Is there a gap in a qutrit chain with the moves 01 ↔ 10 and 11 ↔ 21?

Each site of an infinite chain has the states |0⟩, |1⟩, |2⟩, and H = Σhᵢ, where hᵢ acts on 2 consecutive sites as P₁ + P₂, with orthogonal projectors on
P₁: 2|01⟩ + |10⟩
P₂: |11⟩ − |21⟩
Bound Δ, the infimum of the positive spectrum over all finite defects and domain walls between zero-energy states.

All bounds are rounded outwards (lower ones down, upper ones up). The percentage width comes from the printed bounds.

The moves conserve the count N(1) + N(2). Up to period 3, the repeating patterns on which no term acts are 0, 2, 02, 002 and 022.

Upper bounds. H maps a finite defect in such patterns only to other shapes and positions of it, and any positive level among these is at least Δ (z is the Bloch phase per step, tried at ±1). A search of hundreds of defects for low levels gave these examples:
- …000 1 000… only hops, in steps of 1. On it 5H = 5 + 2z + 2z⁻¹. At z = −1 this is 1/5.
- …222 1 222… reaches more than 1000 shapes. Keeping 3, 10, 40, 200, 1000 of them, always adding the narrowest neighbour (widths up to 3, 5, 7, 9, 11), and minimizing ⟨H²⟩/⟨H⟩, which ignores zero modes, gives Δ ≤ 0.260, 0.125, 0.0785, 0.0580, 0.0494.

On 3 sites, h₁+h₂ splits the strings on which it acts into connected classes:
001 010 100: [[4,2,0], [2,5,2], [0,2,1]]/5, eigenvalues 0, 3/5, 7/5
011 021 101 110 201 210: [[13,−5,4,0,0,0], [−5,5,0,0,0,0], [4,0,10,4,0,0], [0,0,4,7,0,−5], [0,0,0,0,8,4], [0,0,0,−5,4,7]]/10, characteristic polynomial x(5x − 3)(x − 1)(5x − 7)(5x² − 10x + 2), eigenvalues 0, (5 − √15)/5, 3/5, 1, 7/5, …
012 102 (and 1 more with this spectrum): [[4,2], [2,1]]/5, eigenvalues 0, 1
111 121 211 221: [[2,−1,−1,0], [−1,1,0,0], [−1,0,2,−1], [0,0,−1,1]]/2, characteristic polynomial x(x − 1)(2x² − 4x + 1), eigenvalues 0, (2 − √2)/2, 1, (2 + √2)/2

Lower bounds. Let εₘ be the least nonzero level of m consecutive terms with open ends. Terms more than 1 apart commute, so their products are ≥ 0, and ‖h‖ ≤ 1. Squaring the block and adding its translates, as Knabe did, then gives Δ ≥ (mεₘ − 1)/(m − 1), which no length below makes positive. More flexibly, a semidefinite program makes Σᵢⱼhᵢhⱼ/(m − |i − j|) − γΣhᵢ/m + Y⊗1 − 1⊗Y ≥ 0 on the block, where Y acts on the excited states of m − 1 terms, within each class of strings that they connect. Over all translates Y cancels and only distant products are missing, so H² ≥ γH and Δ ≥ γ.
m | largest matrix | εₘ ≥ | in the class of | unknowns in Y | γ | seconds
2 | 6 | 0.2254 | 011 | 2 | fails (≈ −0.48) | 0.02
3 | 16 | 0.1075 | 0111 | 26 | fails (≈ −0.060) | 0.04
4 | 40 | 0.0745 | 01111 | 248 | 0.00106 | 0.2
5 | 120 | 0.0586 | 011111 | 2156 | 0.0182 | 4
6 | 336 | 0.0499 | 0111111 | – | not run | 0.2

What mattered at m = 4. Each version of that inequality is limited by a worst block state (uncertified), whose products at distance 0, 1, … add up to about the best γ, in units of its energy. With Y = 0 it has 15, 37, 35, 13% of its energy on successive terms, whereas Y forces equal shares.
version | % of its energy in the leading parts of h | products by distance | γ
Y = 0 | P₂: 53, P₁: 47 | 1.000, −1.307, 0.122, 0.004 | none
no products beyond distance 1 | P₂: 60, P₁: 40 | 1.000, −1.224 | none
full | P₂: 77, P₁: 23 | 1.0000, −1.1090, 0.1053, 0.0047 | 0.00106

So 0.0182 ≤ Δ ≤ 0.0494, a width of 63% of the upper bound.